Two strictly correlated electrons in a dot of 11 squares

In the continuous plane, the density ρ is constant on unit squares, listed with their lowest corners: A (0,0) 0.1, B (1,0) 0.2, C (2,0) 0.2, D (0,1) 0.1, E (1,1) 0.3, F (2,1) 0.3, G (3,1) 0.2, H (1,2) 0.2, J (2,2) 0.2, K (3,2) 0.1, L (2,3) 0.1. Pairs at distance d repel with w = 1/d. V is the least mean repulsion of any plan, a joint distribution of the 2 positions with density ρ.

Bounds on V are rounded outwards (lower ones down, upper ones up). Gaps come from the printed numbers.

With ∫rρ = (4.2, 3.2) and ∫r²ρ ≈ 17.13, the mean d² of a pair is at most about 2(17.13 − 27.88/2) = 6.38, which would need a fixed centre of mass. As w is falling and convex in d², V ≥ 0.395.

A plan on cell centres becomes a continuous one, with the same distances, when all particles slide together across their cells. This one gives V ≤ 0.469:
probability | cells | d² | repulsion, rounded
0.1 | AF | 5 | 0.447
0.2 | BJ | 5 | 0.447
0.2 | CH | 5 | 0.447
0.1 | DF | 4 | 0.500
0.2 | EG | 4 | 0.500
0.1 | EK | 5 | 0.447
0.1 | FL | 4 | 0.500

For a lower bound, take any plan and round each coordinate up or down at random, independently and without bias, to a mesh of spacing h. That adds a variance of h²/6 on average, so if w″ ≤ κ the repulsion rises by at most κh²/6 for each pair and axis, or κh²/3 in all. Lowering 1/d to (3c² − d²)/(2c³) for d < c makes κ = 2/c³. Whatever the plan, each cell's weight goes equally to its corners, giving node occupations m. So for any potential u on the nodes, the rounded plan costs at least the mesh bound, Σmu + min(repulsion − Σu), minimized over all their configurations. For h = 1 and c = 2.4, with an optimal u rounded:
y = 0, x = 0, 1, 2, 3: m = 0.025, 0.075, 0.1, 0.05; u = 0, 0.076, 0.129, 0.112
y = 1, x = 0, 1, 2, 3, 4: m = 0.05, 0.175, 0.25, 0.175, 0.05; u = 0.039, 0.167, 0.256, 0.22, 0.092
y = 2, x = 0, 1, 2, 3, 4: m = 0.025, 0.15, 0.25, 0.2, 0.075; u = 0.056, 0.184, 0.292, 0.237, 0.109
y = 3, x = 1, 2, 3, 4: m = 0.05, 0.125, 0.1, 0.025; u = 0.093, 0.164, 0.147, 0.057
y = 4, x = 2, 3: m = 0.025, 0.025; u = 0.037, 0.02
Rounded down, Σmu is 0.3627 and the minimum is 0.0395, with particles at (1, 1) and (3, 3).

Finer meshes, with upper bounds from sliding plans across cells of side h (the best of which stands for V in gap/V), give
h | nodes | c | mesh bound | κh²/3, rounded up | V ≥ | V ≤ | gap/V | time
1 | 20 | 2.4 | 0.402 | 0.049 | 0.353 | 0.469 | 27% | 0.02 s
1/2 | 61 | 2.3 | 0.420 | 0.014 | 0.406 | 0.446 | 9.2% | 0.03 s
1/3 | 124 | 2.2 | 0.4270 | 0.0070 | 0.4200 | 0.4407 | 4.7% | 0.06 s
1/4 | 209 | 2.2 | 0.4278 | 0.0040 | 0.4238 | 0.4388 | 3.4% | 0.07 s
1/6 | 445 | 2.2 | 0.4285 | 0.0018 | 0.4267 | 0.4374 | 2.4% | 0.3 s
1/8 | 769 | 2.1 | 0.4318 | 0.0012 | 0.4306 | 0.4369 | 1.4% | 1 s

Averages over the finest plan (uncertified):
one electron in | its partner's position | distance
A, around (0.5, 0.5) | (2.5, 1.8) | 2.4
B, around (1.5, 0.5) | (2.6, 2.5) | 2.3
C, around (2.5, 0.5) | (1.8, 2.5) | 2.2
D, around (0.5, 1.5) | (2.8, 1.5) | 2.3
E, around (1.5, 1.5) | (3.5, 1.9) | 2.3
F, around (2.5, 1.5) | (1.0, 1.7) | 2.3
G, around (3.5, 1.5) | (1.3, 1.6) | 2.2
H, around (1.5, 2.5) | (2.6, 0.7) | 2.2
J, around (2.5, 2.5) | (1.6, 0.5) | 2.3
K, around (3.5, 2.5) | (1.6, 1.2) | 2.4
L, around (2.5, 3.5) | (2.1, 1.2) | 2.4